The minimal polynomial of the XXZ model on an open chain of three sites

Each site has a spin ½ with Pauli matrices X, Y, Z, and a string is a product of these. Without writing a matrix, find the lowest eigenvalue E₀ of
  (a) H = −X₁X₂ − Y₁Y₂ − X₂X₃ − Y₂Y₃ + Z₁Z₂ + Z₂Z₃
  (b) H = −X₁X₂ − Y₁Y₂ − X₂X₃ − Y₂Y₃ − Z₁Z₂ − Z₂Z₃
  (c) H = 2X₁X₂ + 2Y₁Y₂ + 2X₂X₃ + 2Y₂Y₃ − Z₁Z₂ − Z₂Z₃
  (d) H = −3X₁X₂ − 3Y₁Y₂ − 3X₂X₃ − 3Y₂Y₃ + Z₁Z₂ + Z₂Z₃

(a) In H², only commuting pairs leave cross terms:
  2(−X₁X₂)(−Y₁Y₂) = −2Z₁Z₂
  2(−X₁X₂)(−X₂X₃) = 2X₁X₃
  2(−X₁X₂)(Z₁Z₂) = 2Y₁Y₂
  2(−Y₁Y₂)(−Y₂Y₃) = 2Y₁Y₃
  2(−Y₁Y₂)(Z₁Z₂) = 2X₁X₂
  2(−X₂X₃)(−Y₂Y₃) = −2Z₂Z₃
  2(−X₂X₃)(Z₂Z₃) = 2Y₂Y₃
  2(−Y₂Y₃)(Z₂Z₃) = 2X₂X₃
  2(Z₁Z₂)(Z₂Z₃) = 2Z₁Z₃
Multiplying on,
  H² = 6 − 2Z₁Z₂ + 2X₁X₃ + 2Y₁Y₂ + 2Y₁Y₃ + 2X₁X₂ − 2Z₂Z₃ + 2Y₂Y₃ + 2X₂X₃ + 2Z₁Z₃
  H³ = −12 − 12X₁X₂ − 12Y₁Y₂ − 12X₂X₃ − 12Y₂Y₃ + 12Z₁Z₂ + 12Z₂Z₃ − 4Z₁Z₃ − 4Y₁Y₃ − 4X₁X₃

Try H³ = a + bH + cH². Three of the coefficients require
  X₁X₃: 2c = −4
  constant: a + 6c = −12
  X₁X₂: −b + 2c = −12
The only solution is a = 0, b = 8, c = −2, and it fits every string. No lower degree works, so the eigenvalues are exactly the roots of x³ + 2x² − 8x = x(x − 2)(x + 4). The lowest root is −4.

Dividing out that root leaves q(x) = x² − 2x, with q(E₀) = 24, and the projector on the lowest level is
  q(H)/q(E₀) = (1/4)[1 + (2/3)X₁X₂ + (2/3)Y₁Y₂ + (2/3)X₂X₃ + (2/3)Y₂Y₃ − (2/3)Z₁Z₂ − (2/3)Z₂Z₃ + (1/3)X₁X₃ + (1/3)Y₁Y₃ + (1/3)Z₁Z₃].
Its trace is 8·(1/4) = 2, the number of ground states, and each coefficient in the bracket is that string's mean over them. As a check, ⟨H⟩ = −2/3 − 2/3 − 2/3 − 2/3 − 2/3 − 2/3 = −4.

(b) The cross terms are
  2(−X₁X₂)(−Y₁Y₂) = −2Z₁Z₂
  2(−X₁X₂)(−X₂X₃) = 2X₁X₃
  2(−X₁X₂)(−Z₁Z₂) = −2Y₁Y₂
  2(−Y₁Y₂)(−Y₂Y₃) = 2Y₁Y₃
  2(−Y₁Y₂)(−Z₁Z₂) = −2X₁X₂
  2(−X₂X₃)(−Y₂Y₃) = −2Z₂Z₃
  2(−X₂X₃)(−Z₂Z₃) = −2Y₂Y₃
  2(−Y₂Y₃)(−Z₂Z₃) = −2X₂X₃
  2(−Z₁Z₂)(−Z₂Z₃) = 2Z₁Z₃
Multiplying on,
  H² = 6 − 2Z₁Z₂ + 2X₁X₃ − 2Y₁Y₂ + 2Y₁Y₃ − 2X₁X₂ − 2Z₂Z₃ − 2Y₂Y₃ − 2X₂X₃ + 2Z₁Z₃
  H³ = 12 − 12X₁X₂ − 12Y₁Y₂ − 12X₂X₃ − 12Y₂Y₃ − 12Z₁Z₂ − 12Z₂Z₃ + 4Z₁Z₃ + 4Y₁Y₃ + 4X₁X₃

Try H³ = a + bH + cH². Three of the coefficients require
  X₁X₃: 2c = 4
  constant: a + 6c = 12
  X₁X₂: −b − 2c = −12
The only solution is a = 0, b = 8, c = 2, which fits every string and gives x³ − 2x² − 8x = x(x − 4)(x + 2). The lowest root is −2.

Now q(x) = x² − 4x, with q(E₀) = 12, and
  q(H)/q(E₀) = (1/2)[1 + (1/3)X₁X₂ + (1/3)Y₁Y₂ + (1/3)X₂X₃ + (1/3)Y₂Y₃ + (1/3)Z₁Z₂ + (1/3)Z₂Z₃ + (1/3)X₁X₃ + (1/3)Y₁Y₃ + (1/3)Z₁Z₃].
Its trace is 8·(1/2) = 4. As a check, ⟨H⟩ = −1/3 − 1/3 − 1/3 − 1/3 − 1/3 − 1/3 = −2.

(c) The cross terms are
  2(2X₁X₂)(2Y₁Y₂) = −8Z₁Z₂
  2(2X₁X₂)(2X₂X₃) = 8X₁X₃
  2(2X₁X₂)(−Z₁Z₂) = 4Y₁Y₂
  2(2Y₁Y₂)(2Y₂Y₃) = 8Y₁Y₃
  2(2Y₁Y₂)(−Z₁Z₂) = 4X₁X₂
  2(2X₂X₃)(2Y₂Y₃) = −8Z₂Z₃
  2(2X₂X₃)(−Z₂Z₃) = 4Y₂Y₃
  2(2Y₂Y₃)(−Z₂Z₃) = 4X₂X₃
  2(−Z₁Z₂)(−Z₂Z₃) = 2Z₁Z₃
Multiplying on,
  H² = 18 − 8Z₁Z₂ + 8X₁X₃ + 4Y₁Y₂ + 8Y₁Y₃ + 4X₁X₂ − 8Z₂Z₃ + 4Y₂Y₃ + 4X₂X₃ + 2Z₁Z₃
  H³ = 48 + 72X₁X₂ + 72Y₁Y₂ + 72X₂X₃ + 72Y₂Y₃ − 36Z₁Z₂ − 36Z₂Z₃ + 16Z₁Z₃ + 16Y₁Y₃ + 16X₁X₃
  H⁴ = 648 − 352Z₁Z₂ + 288X₁X₃ + 272Y₁Y₂ + 288Y₁Y₃ + 272X₁X₂ − 352Z₂Z₃ + 272Y₂Y₃ + 272X₂X₃ + 72Z₁Z₃

Try H⁴ = a + bH + cH² + dH³. Four of the coefficients require
  X₁X₃: 8c + 16d = 288
  Z₁Z₃: 2c + 16d = 72
  constant: a + 18c + 48d = 648
  X₁X₂: 2b + 4c + 72d = 272
The only solution is a = 0, b = 64, c = 36, d = 0, which fits every string and gives x⁴ − 36x² − 64x = x(x + 2)(x² − 2x − 32). The lowest root is 1 − √33 ≈ −4.7446.

Now q(x) = x³ + (1 − √33)x² + (−2 − 2√33)x, with q(E₀) = 264 − 72√33, and
  q(H)/q(E₀) = (1/4)[1 − (4√33/33)X₁X₂ − (4√33/33)Y₁Y₂ − (4√33/33)X₂X₃ − (4√33/33)Y₂Y₃ + (−1/2 + √33/66)Z₁Z₂ + (−1/2 + √33/66)Z₂Z₃ + (1/2 + √33/66)X₁X₃ + (1/2 + √33/66)Y₁Y₃ − (√33/33)Z₁Z₃].
Its trace is 8·(1/4) = 2. As a check, ⟨H⟩ = 2·(−4√33/33) + 2·(−4√33/33) + 2·(−4√33/33) + 2·(−4√33/33) + 1/2 − √33/66 + 1/2 − √33/66 = 1 − √33.

(d) The cross terms are
  2(−3X₁X₂)(−3Y₁Y₂) = −18Z₁Z₂
  2(−3X₁X₂)(−3X₂X₃) = 18X₁X₃
  2(−3X₁X₂)(Z₁Z₂) = 6Y₁Y₂
  2(−3Y₁Y₂)(−3Y₂Y₃) = 18Y₁Y₃
  2(−3Y₁Y₂)(Z₁Z₂) = 6X₁X₂
  2(−3X₂X₃)(−3Y₂Y₃) = −18Z₂Z₃
  2(−3X₂X₃)(Z₂Z₃) = 6Y₂Y₃
  2(−3Y₂Y₃)(Z₂Z₃) = 6X₂X₃
  2(Z₁Z₂)(Z₂Z₃) = 2Z₁Z₃
Multiplying on,
  H² = 38 − 18Z₁Z₂ + 18X₁X₃ + 6Y₁Y₂ + 18Y₁Y₃ + 6X₁X₂ − 18Z₂Z₃ + 6Y₂Y₃ + 6X₂X₃ + 2Z₁Z₃
  H³ = −108 − 228X₁X₂ − 228Y₁Y₂ − 228X₂X₃ − 228Y₂Y₃ + 76Z₁Z₂ + 76Z₂Z₃ − 36Z₁Z₃ − 36Y₁Y₃ − 36X₁X₃
  H⁴ = 2888 − 1512Z₁Z₂ + 1368X₁X₃ + 888Y₁Y₂ + 1368Y₁Y₃ + 888X₁X₂ − 1512Z₂Z₃ + 888Y₂Y₃ + 888X₂X₃ + 152Z₁Z₃

Try H⁴ = a + bH + cH² + dH³. Four of the coefficients require
  X₁X₃: 18c − 36d = 1368
  Z₁Z₃: 2c − 36d = 152
  constant: a + 38c − 108d = 2888
  X₁X₂: −3b + 6c − 228d = 888
The only solution is a = 0, b = −144, c = 76, d = 0, which fits every string and gives x⁴ − 76x² + 144x = x(x − 2)(x² + 2x − 72). The lowest root is −1 − √73 ≈ −9.5440.

Now q(x) = x³ + (−1 − √73)x² + (−2 + 2√73)x, with q(E₀) = −584 − 152√73, and
  q(H)/q(E₀) = (1/4)[1 + (6√73/73)X₁X₂ + (6√73/73)Y₁Y₂ + (6√73/73)X₂X₃ + (6√73/73)Y₂Y₃ + (−1/2 − √73/146)Z₁Z₂ + (−1/2 − √73/146)Z₂Z₃ + (1/2 − √73/146)X₁X₃ + (1/2 − √73/146)Y₁Y₃ + (√73/73)Z₁Z₃].
Its trace is 8·(1/4) = 2. As a check, ⟨H⟩ = −3·(6√73/73) − 3·(6√73/73) − 3·(6√73/73) − 3·(6√73/73) − 1/2 − √73/146 − 1/2 − √73/146 = −1 − √73.